Where Temple's bound loses for ¹Σ⁺, ³Σ⁺ and ³Π in BeLiHe⁷⁺ (line, R = 0.8 bohr)

Two electrons move in the continuum around fixed nuclei: Be, Li and He lie on a line in that order, with spacing R, where R = 0.8. In atomic units Ĥ = h₁ + h₂ + 1/r₁₂, with h = −∇²/2 − 4/r_Be − 3/r_Li − 2/r_He. Energies omit the nuclear repulsion, 6/0.8 + 12/0.8 + 8/1.6 = 27.5. The point group is C∞v, of whose rotations about the z axis only multiples of 45° are used to sort the states. In each of the sectors ¹Σ⁺ (totally symmetric), ³Σ⁺ and ³Π (transforming like x), the levels are E₀ ≤ E₁ ≤ …, with each multiplet counted once. How is a trial function's residual spread over kinetic energy, and what does weighting it gain?

Bounds are rounded outwards (lower ones and ρ down, upper ones up), and gaps and percentages come from the printed numbers. Gaps, w and w·m are rounded up, and shares of ‖r‖² down.

Certified lower bounds on the levels of h include −13.564 (1σ), −10.604 (2σ), −6.746 (3σ), −6.349 (1π), −5.074 (4σ) and −4.389 (2π). Their sums bound the levels of Ĥ, as the repulsion is positive. Bazley's projection, 1/r₁₂ ≥ (Q r₁₂ Q)⁻¹ with Q spanned by the pairs of 39 orbitals, restores part of it:

sector | some low configurations without repulsion | Bazley's E₀ ≥ | Bazley's E₁ ≥
¹Σ⁺ | (1σ)² −27.128, 1σ 2σ −24.168, (2σ)² −21.208 | −25.290 | −22.360
³Σ⁺ | 1σ 2σ −24.168, 1σ 3σ −20.310, 1σ 4σ −18.638 | −23.081 | −19.471
³Π | 1σ 1π −19.913, 1σ 2π −17.953, 2σ 1π −16.953 | −18.896 | −17.163

For a normalized ψ of K symmetrized correlated Gaussians, λ = ⟨Ĥ⟩ is an upper bound and r = (Ĥ − λ)ψ is the residual. If λ < ρ ≤ E₁, then (Ĥ − E₀)(Ĥ − ρ) ≥ 0, which gives Temple's E₀ ≥ λ − ‖r‖²/(ρ − λ). Even with half its kinetic energy, h is certified to stay above −24. So with T the electrons' kinetic energy and any s > 0, Ĥ + c ≥ (T + s)/2 for c = 48 + s/2. Dividing the product by Ĥ + c discounts the residual's short wavelengths, and gives the weighted bound E₀ ≥ λ − μ(ρ + c)/(ρ − λ) for a certified μ ≥ 2⟨r|(T + s)⁻¹|r⟩. Both norms are rounded up far enough to cover the rounding of λ.

Both norms come from m(t) = ⟨r|exp(−tT)|r⟩, in which kinetic energies above about 1/t are damped: ‖r‖² = m(0), and μ must be at least 2∫exp(−st)m(t)dt over t > 0. That integrand is convex, so trapezoids overestimate it, and any μ ≥ Σ w·m will do. The weight w is exp(−st) times the lengths of the intervals beside t, with 2/s for the unbounded one. Each sector's first table has m for several bases, and that sum for the largest, all rounded up. Its second compares some smaller bases' gaps with their error, estimated by the height δ of their λ above the best one.

¹Σ⁺ has ρ = −22.36, s = 10 and c = 53:

t | m, K = 16 | m, K = 64 | m, K = 256 | w | w·m
0 | 41.1 | 7.60 | 1.28 | 1.00×10⁻⁶ | 1.28×10⁻⁶
1×10⁻⁶ | not computed | not computed | 0.0617 | 5.00×10⁻⁶ | 3.09×10⁻⁷
5×10⁻⁶ | not computed | not computed | 0.0182 | 1.90×10⁻⁵ | 3.46×10⁻⁷
2×10⁻⁵ | not computed | 1.08 | 0.00698 | 9.50×10⁻⁵ | 6.64×10⁻⁷
0.0001 | 14.8 | 0.384 | 0.00240 | 0.000480 | 1.16×10⁻⁶
0.0005 | 5.11 | 0.116 | 0.000766 | 0.00190 | 1.46×10⁻⁶
0.002 | 1.82 | 0.0367 | 0.000268 | 0.00932 | 2.50×10⁻⁶
0.01 | 0.470 | 0.00811 | 5.12×10⁻⁵ | 0.0435 | 2.23×10⁻⁶
0.05 | 0.0662 | 0.000946 | 4.07×10⁻⁶ | 0.116 | 4.73×10⁻⁷
0.2 | 0.00697 | 0.000105 | 3.07×10⁻⁷ | 0.0474 | 1.46×10⁻⁸

The sum is at most 1.05×10⁻⁵. With μ = 1.05×10⁻⁵ and λ = −25.172010 the gap is 1.05×10⁻⁵·30.64/2.812010 ≤ 0.000115, against Temple's 1.28/2.812010 ≤ 0.456. So E₀ ∈ [−25.172125, −25.172010].

K | λ | δ | ‖r‖² | μ | Temple gap/δ | weighted gap/δ
1 | −23.019 | 2.15 | 114 | 2.86 | 80 | 62
2 | −24.137 | 1.04 | 112 | 1.51 | 61 | 25
4 | −24.747 | 0.425 | 90.4 | 0.677 | 89 | 20
8 | −25.054 | 0.118 | 65.7 | 0.244 | 207 | 24
16 | −25.141 | 0.0310 | 41.1 | 0.0664 | 477 | 24

³Σ⁺ has ρ = −19.471, s = 10 and c = 53:

t | m, K = 16 | m, K = 64 | m, K = 256 | w | w·m
0 | 42.9 | 8.16 | 1.19 | 1.00×10⁻⁶ | 1.19×10⁻⁶
1×10⁻⁶ | not computed | not computed | 0.0541 | 5.00×10⁻⁶ | 2.71×10⁻⁷
5×10⁻⁶ | not computed | not computed | 0.0191 | 1.90×10⁻⁵ | 3.63×10⁻⁷
2×10⁻⁵ | not computed | 0.940 | 0.00773 | 9.50×10⁻⁵ | 7.35×10⁻⁷
0.0001 | 16.2 | 0.298 | 0.00259 | 0.000480 | 1.25×10⁻⁶
0.0005 | 5.34 | 0.0939 | 0.000933 | 0.00190 | 1.78×10⁻⁶
0.002 | 1.75 | 0.0326 | 0.000341 | 0.00932 | 3.18×10⁻⁶
0.01 | 0.405 | 0.00703 | 6.65×10⁻⁵ | 0.0435 | 2.90×10⁻⁶
0.05 | 0.0605 | 0.000800 | 5.93×10⁻⁶ | 0.116 | 6.88×10⁻⁷
0.2 | 0.00819 | 7.77×10⁻⁵ | 4.14×10⁻⁷ | 0.0474 | 1.97×10⁻⁸

The sum is at most 1.24×10⁻⁵. With μ = 1.24×10⁻⁵ and λ = −23.057750 the gap is 1.24×10⁻⁵·33.529/3.586750 ≤ 0.000116, against Temple's 1.19/3.586750 ≤ 0.332. So E₀ ∈ [−23.057866, −23.057750].

K | λ | δ | ‖r‖² | μ | Temple gap/δ | weighted gap/δ
1 | −21.096 | 1.96 | 114 | 2.79 | 36 | 29
2 | −22.055 | 1.00 | 109 | 1.46 | 42 | 19
4 | −22.711 | 0.347 | 82.0 | 0.517 | 73 | 15
8 | −22.923 | 0.135 | 53.6 | 0.221 | 115 | 16
16 | −23.028 | 0.0298 | 42.9 | 0.0637 | 405 | 20

³Π has ρ = −17.163, s = 10 and c = 53 (its Gaussians also reach ³Φ, which Bazley's bound puts above −15.439):

t | m, K = 16 | m, K = 64 | m, K = 256 | w | w·m
0 | 21.8 | 6.55 | 0.900 | 5.00×10⁻⁶ | 4.50×10⁻⁶
5×10⁻⁶ | not computed | not computed | 0.0449 | 2.00×10⁻⁵ | 8.98×10⁻⁷
2×10⁻⁵ | not computed | 1.01 | 0.0223 | 9.50×10⁻⁵ | 2.12×10⁻⁶
0.0001 | 7.01 | 0.289 | 0.00878 | 0.000480 | 4.22×10⁻⁶
0.0005 | 2.26 | 0.0935 | 0.00347 | 0.00190 | 6.60×10⁻⁶
0.002 | 0.953 | 0.0332 | 0.00150 | 0.00932 | 1.40×10⁻⁵
0.01 | 0.303 | 0.00922 | 0.000436 | 0.0435 | 1.90×10⁻⁵
0.05 | 0.0486 | 0.00140 | 6.97×10⁻⁵ | 0.116 | 8.09×10⁻⁶
0.2 | 0.00552 | 0.000146 | 6.90×10⁻⁶ | 0.0474 | 3.28×10⁻⁷

The sum is at most 5.98×10⁻⁵. With μ = 5.98×10⁻⁵ and λ = −18.87187 the gap is 5.98×10⁻⁵·35.837/1.70887 ≤ 0.00126, against Temple's 0.900/1.70887 ≤ 0.527. So E₀ ∈ [−18.87313, −18.87187].

K | λ | δ | ‖r‖² | μ | Temple gap/δ | weighted gap/δ
1 | −17.258 | 1.61 | 58.1 | 1.85 | 380 | 433
2 | −18.192 | 0.680 | 67.5 | 0.804 | 96 | 41
4 | −18.587 | 0.285 | 54.5 | 0.412 | 134 | 36
8 | −18.787 | 0.0849 | 33.3 | 0.131 | 242 | 34
16 | −18.851 | 0.0209 | 21.8 | 0.0379 | 618 | 38

At most 2.72 m(t) of ‖r‖² can lie at kinetic energies T < 1/t, so the rest lies higher. That share is shown for the largest basis, using a lower bound on its ‖r‖². The table also gives the factors by which the error and the two norms fall as K grows, and the enclosure's width relative to the ionization energy (the ion's ground energy, from a separate trial function, less this level's upper bound: −13.561 + 25.172 = 11.611 for ¹Σ⁺, −13.561 + 23.057 = 9.496 for ³Σ⁺, −13.561 + 18.871 = 5.310 for ³Π).

sector | share of ‖r‖² | K | δ falls by | μ by | ‖r‖² by | width | seconds for the largest basis
¹Σ⁺ | 1 − 2.72·0.0617/1.27 ≥ 86% at T > 1000000 | 4 → 16 | 14 | 10 | 2.2 | 0.00099% | 20
³Σ⁺ | 1 − 2.72·0.0541/1.18 ≥ 87% at T > 1000000 | 4 → 16 | 12 | 8.1 | 1.9 | 0.0012% | 20
³Π | 1 − 2.72·0.0449/0.895 ≥ 86% at T > 200000 | 4 → 16 | 14 | 11 | 2.5 | 0.024% | 33